Exact dimer ground states of a spin-(1, 1, ½, ½) chain with two dimers per cell

Each cell n ∈ ℤ has spins aₙ, bₙ, cₙ and dₙ of lengths 1, 1, ½ and ½ (ħ = 1), in that order. With Tₙ = aₙ + bₙ and Uₙ = cₙ + dₙ,

H = D + λV, D = Σₙ [0.5 Tₙ² + Uₙ²], V = Σₙ [cₙ·Tₙ + dₙ·Tₙ + aₙ₊₁·Uₙ].

Singlets on these dimers have energy 0. Bracket the range −λ₋ ≤ λ ≤ λ₊ in which no state is lower.

Bounds are rounded outwards (lower ones down, upper ones up), but values after ≈ are rounded to the nearest. Percentages come from the printed bounds.

If C is a spin, or a sum of spins, outside a dimer of total spin T, and has length at most ℓ, then −r T²/2 ≤ C·T ≤ ℓ T²/2, with r = 1 for ℓ = ½ and ℓ + 1 otherwise, the triplet being the worst case. H ≥ 0 as long as each dimer's term in D pays for its terms in λV.

For λ > 0, the terms of V, grouped by dimer, obey (cₙ + dₙ)·Tₙ ≥ −2 Tₙ²/2 and aₙ₊₁·Uₙ ≥ −2 Uₙ²/2, so λ₊ ≥ 1/2. H is also the sum of the translates of

0.5 T₂² + 0.25 U₁² + 0.75 U₂² + λ[c₂·T₂ + d₂·T₂ + 0.5 a₂·U₁ + 0.5 a₃·U₂],

which on c₁…a₃ first turns negative at |λ| = 1.0682 for total spin 0, 1.0542 for 1, 1.1746 for 2 and 1.6445 for 3 (and no sooner for any other), so λ₊ ≥ 1.054.

Any state with ⟨λV⟩ < 0 wins once |λ| > ⟨D⟩/|⟨V⟩|. Trial states that gained little or nothing are left out. As a product state that repeats every two cells, couple b₁ with c₁ to total spin ½, pointing up, so that ⟨b₁·c₁⟩ = −1, ⟨bᶻ₁⟩ = 2/3 and ⟨cᶻ₁⟩ = −1/6; couple d₁ + b₂ (spin 3/2) with a₂ to total spin ½, pointing down, so that ⟨d₁·a₂⟩ = −5/6, ⟨a₂·b₂⟩ = −5/3, ⟨dᶻ₁⟩ = −5/18, ⟨bᶻ₂⟩ = −5/9 and ⟨aᶻ₂⟩ = 1/3; couple c₂ + d₂ (spin 1) with a₃ to a singlet, so that, for example, ⟨c₂·a₃⟩ = −1. Per cell this has ⟨D⟩ = 80/27 and ⟨V⟩ = −55/27, so λ₊ ≤ 16/11 ≈ 1.4545. The best state of a finite run, with singlets elsewhere, gives λ₊ ≤ 1.1221 on a₁…b₂ (total spin 0). Matrix-product states of bond dimension χ give λ₊ ≤ 2.9114/2.6351 ≤ 1.1049 (χ = 8) and 2.9232/2.6575 ≤ 1.1 (χ = 16). Sharing each term among its copies in a cluster, equally or optimally, gives these lower bounds on λ₊:

best cluster tried of each length | equal shares | optimized | short of 1.1 by | time
a₁…a₂ | 0.9999 | 0.9999 | 9.1% | 0.03 s
c₁…d₂ | 0.9999 | 0.9999 | 9.1% | 0.03 s
c₁…a₃ | 0.861 | 1.054 | 4.2% | 0.05 s
b₁…a₃ | 0.861 | 1.054 | 4.2% | 0.1 s
a₁…a₃ | 0.9999 | 1.0649 | 3.2% | 2 s
c₁…d₃ | 0.891 | 1.065 | 3.2% | 4 s

So 1.065 ≤ λ₊ ≤ 1.1. The lower bound comes from the row c₁…d₃, and the upper from the state with χ = 16, by separate certificates that are not printed.

For λ < 0, the terms of −V, grouped by dimer, obey −(cₙ + dₙ)·Tₙ ≥ −Tₙ²/2 and −aₙ₊₁·Uₙ ≥ −Uₙ²/2, so λ₋ ≥ 1. H is also the sum of the translates of

0.5 T₂² + 0.625 U₁² + 0.375 U₂² + λ[c₂·T₂ + d₂·T₂ + a₂·U₁],

which on c₁…d₂ first turns negative at |λ| = 1.6507 for total spin 1, 1.6667 for 2, 1.5541 for 3 and 1.6667 for 4 (and no sooner for any other), so λ₋ ≥ 1.554.

As a product state that repeats every cell, point a₁, b₁, c₁, d₁ up. Per cell this has ⟨D⟩ = 5 and ⟨V⟩ = 3, so λ₋ ≤ 5/3. Matrix-product states give λ₋ ≤ 3.5685/2.2588 ≤ 1.5799 (χ = 8). Clusters give these lower bounds on λ₋:

best cluster tried of each length | equal shares | optimized | short of 1.5799 by | time
a₁…a₂ | 1.4999 | 1.4999 | 5.1% | 0.03 s
c₁…d₂ | 1.3859 | 1.554 | 1.6% | 0.03 s
c₁…a₃ | 1.333 | 1.554 | 1.6% | 0.07 s
a₁…d₂ | 1.165 | 1.567 | 0.82% | 0.2 s
a₁…a₃ | 1.4999 | 1.568 | 0.75% | 2 s
c₁…d₃ | 1.389 | 1.568 | 0.75% | 4 s

So 1.568 ≤ λ₋ ≤ 1.5799. The lower bound comes from the row a₁…a₃, and the upper from the state with χ = 8, by separate certificates that are not printed.